Stretching zero-point energy of 1-pyrroline

Consider the 7 bonds to hydrogen of 1-pyrroline (SMILES C1=NCCC1), leaving out all other motion: 1 is C–H (1.100 Å, a = 1.93 Å⁻¹); 2 is C–H (1.106 Å, a = 1.96 Å⁻¹); 3 is C–H (1.102 Å, a = 1.95 Å⁻¹); 4 is C–H (1.102 Å, a = 1.96 Å⁻¹); 5 is C–H (1.100 Å, a = 1.95 Å⁻¹); 6 is C–H (1.102 Å, a = 1.96 Å⁻¹); 7 is C–H (1.106 Å, a = 1.97 Å⁻¹). With Δrᵢ a bond's extension and aᵢ its Morse parameter, let xᵢ = aᵢΔrᵢ ∈ ℝ, pᵢ = −i∂/∂xᵢ and yᵢ = 1 − exp(−xᵢ). Wilson's kinetic matrix and B3LYP/def2-SVP force constants, rounded and without couplings under 0.4%, give symmetric matrices g and f. In cm⁻¹, H = p·gp + y·fy, with

p·gp = 67.5p₁² + 69.7(p₂² + p₄² + p₆²) + 68.9(p₃² + p₅²) + 70.4p₇² − 3(p₂p₃ + p₆p₇) − 3.2p₄p₅,
y·fy = 36400y₁² + 33300y₂² + 34500y₃² + 34200(y₄² + y₆²) + 35100y₅² + 33000y₇² + 650y₂y₃ + 530y₄y₅ + 700y₆y₇.

Bound its lowest eigenvalue E. All claims are about this model, not about experiment.

Bounds, including any figure marked "at least", are rounded outwards (lower ones down, upper ones up); within lower bounds, ε and d·η/2 are rounded up, and the bonds' energies down. The percentages below come from the printed numbers.

Uncoupled, each bond would be a Morse oscillator with energy √(gᵢᵢfᵢᵢ) − gᵢᵢ/4, in all 1550.6071 + 1506.0611 + 1524.5435 + 1526.5115 + 1537.8924 + 1526.5115 + 1506.6047 = 10678.7318. Since |2gᵢⱼpᵢpⱼ| ≤ ε(gᵢᵢpᵢ² + gⱼⱼpⱼ²) for ε = |gᵢⱼ|/√(gᵢᵢgⱼⱼ), and likewise for f, paying for the cross terms leaves the shares (1, 0.978, 0.978, 0.976, 0.976, 0.978, 0.978) of the gᵢᵢ and (1, 0.99, 0.99, 0.992, 0.992, 0.989, 0.989) of the fᵢᵢ. So E ≥ 1550.6 + 1482.04 + 1500.22 + 1502.17 + 1513.37 + 1501.39 + 1481.81 = 10531.6, and with one quantum in bond 7 the next level is at least 13391.97.

Completing a square with any vector field F(x) gives p·gp ≥ div F − F·g⁻¹F. Take F = N(y − η) for a matrix N with diagonal d, so that div F = Σdᵢ(1 − yᵢ), and put η = f⁻¹d/2. What remains is a quadratic form, and

E ≥ tr N − d·η/2 whenever f − Nᵀg⁻¹N ⪰ 0.

For N = diag(1567.4, 1514, 1532.3, 1531.8, 1542.9, 1535.3, 1515.5) that matrix has the pivots 3.81, 398, 4.54, 518, 2.78, 366, 3.67, and E ≥ 10739.2 − 118.90. The choice N = √(gf) makes the matrix vanish. Its trace is half the sum of the harmonic frequencies 3038.9, 3041.8, 3072.3, 3090.9, 3093.7, 3125.1, 3135.0, which before their rounding is at least 10798.8033. It has d = (1567.48, 1523.30, 1541.58, 1543.75, 1554.94, 1543.74, 1524.01) and η = (0.0215, 0.0227, 0.0221, 0.0224, 0.0220, 0.0223, 0.0229), whose unrounded values give d·η/2 ≤ 120.2216.

From above, take the product of exp(−bᵢ(1 − mᵢ)xᵢ + bᵢyᵢ), with b = (23.22, 21.86, 22.38, 22.15, 22.57, 22.15, 21.65) and means ⟨y⟩ = m = (0.0215, 0.0227, 0.0221, 0.0224, 0.022, 0.0223, 0.0229). Its energy is 5279.71 (kinetic) + 5279.73 (variances) + 120.24 (m·fm). Ritz's method multiplies it by polynomials in y. Each distance below is to the best opposite bound, 10678.590368 or 10678.590369, relative to the anharmonic correction 120.2216.

method | bound | distance | time
N diagonal | ≥ 10620.30 | 48% | 30 ms
N on bonds that meet (13 entries) | ≥ 10678.5817 | 0.0072% | 30 ms
N full (49 entries) | ≥ 10678.5817 | 0.0072% | 10 ms
degree 0 (1 function) | ≤ 10679.7 | 0.92% | 40 ms
degree 2 (36 functions) | ≤ 10678.608 | 0.015% | 40 ms
degree 4 (330 functions) | ≤ 10678.590387 | 1.6×10⁻⁵% | 60 ms
degree 6 (1716 functions) | ≤ 10678.590369 | 8.3×10⁻⁷% | 100 ms

Temple's inequality, with the variance 0.001396 at degree 6 and the next level's bound 13391.97, gives E ≥ 10678.590368. That beats the full N. So 10678.590368 ≤ E ≤ 10678.590369 for 1-pyrroline, and the uncoupled value is too high by at least 0.14.

Forcing some entries of N to zero, and maximizing its trace again, shows what the 5 kinds of pair with the largest |NᵢⱼNⱼᵢ| are worth; the loss is the fall in the lower bound. Couplings are relative to the geometric mean of the diagonal, and the correlation of the y's is the Ritz state's.

pairs | bonds | in g | in f | correlation | loss
(4,5) | C–H, C–H | −0.023 | 0.008 | −0.015 | 23
(2,3) | C–H, C–H | −0.022 | 0.010 | −0.015 | 18
(6,7) | C–H, C–H | −0.021 | 0.010 | −0.016 | 16
(1,2) | C–H, C–H | 0 | 0 | 0.000 | <0.3
(1,3) | C–H, C–H | 0 | 0 | 0.000 | <0.3

For other masses, recalculate the full N, and the Ritz value at degree 6 with b and m adapted to the new g. A deuteron on bond 1 makes g₁₁ = 36.37 and 10269.476 ≤ E ≤ 10269.486. A deuteron on bond 2 makes g₂₂ = 37.6 and 10281.877 ≤ E ≤ 10281.887. A deuteron on bond 3 makes g₃₃ = 37.12 and 10276.203 ≤ E ≤ 10276.213. A deuteron on bond 4 makes g₄₄ = 37.6 and 10276.450 ≤ E ≤ 10276.460. A deuteron on bond 5 makes g₅₅ = 37.12 and 10272.656 ≤ E ≤ 10272.666. A deuteron on bond 6 makes g₆₆ = 37.6 and 10276.438 ≤ E ≤ 10276.448. A deuteron on bond 7 makes g₇₇ = 37.97 and 10281.649 ≤ E ≤ 10281.658. In this model deuterium therefore prefers bond 1 (C–H), by at least 3.1 cm⁻¹.

Gaps and ratios use the printed bounds unless stated. Intermediate decimals and uncertified values are each rounded from full precision. The final lower bound is from Temple's inequality.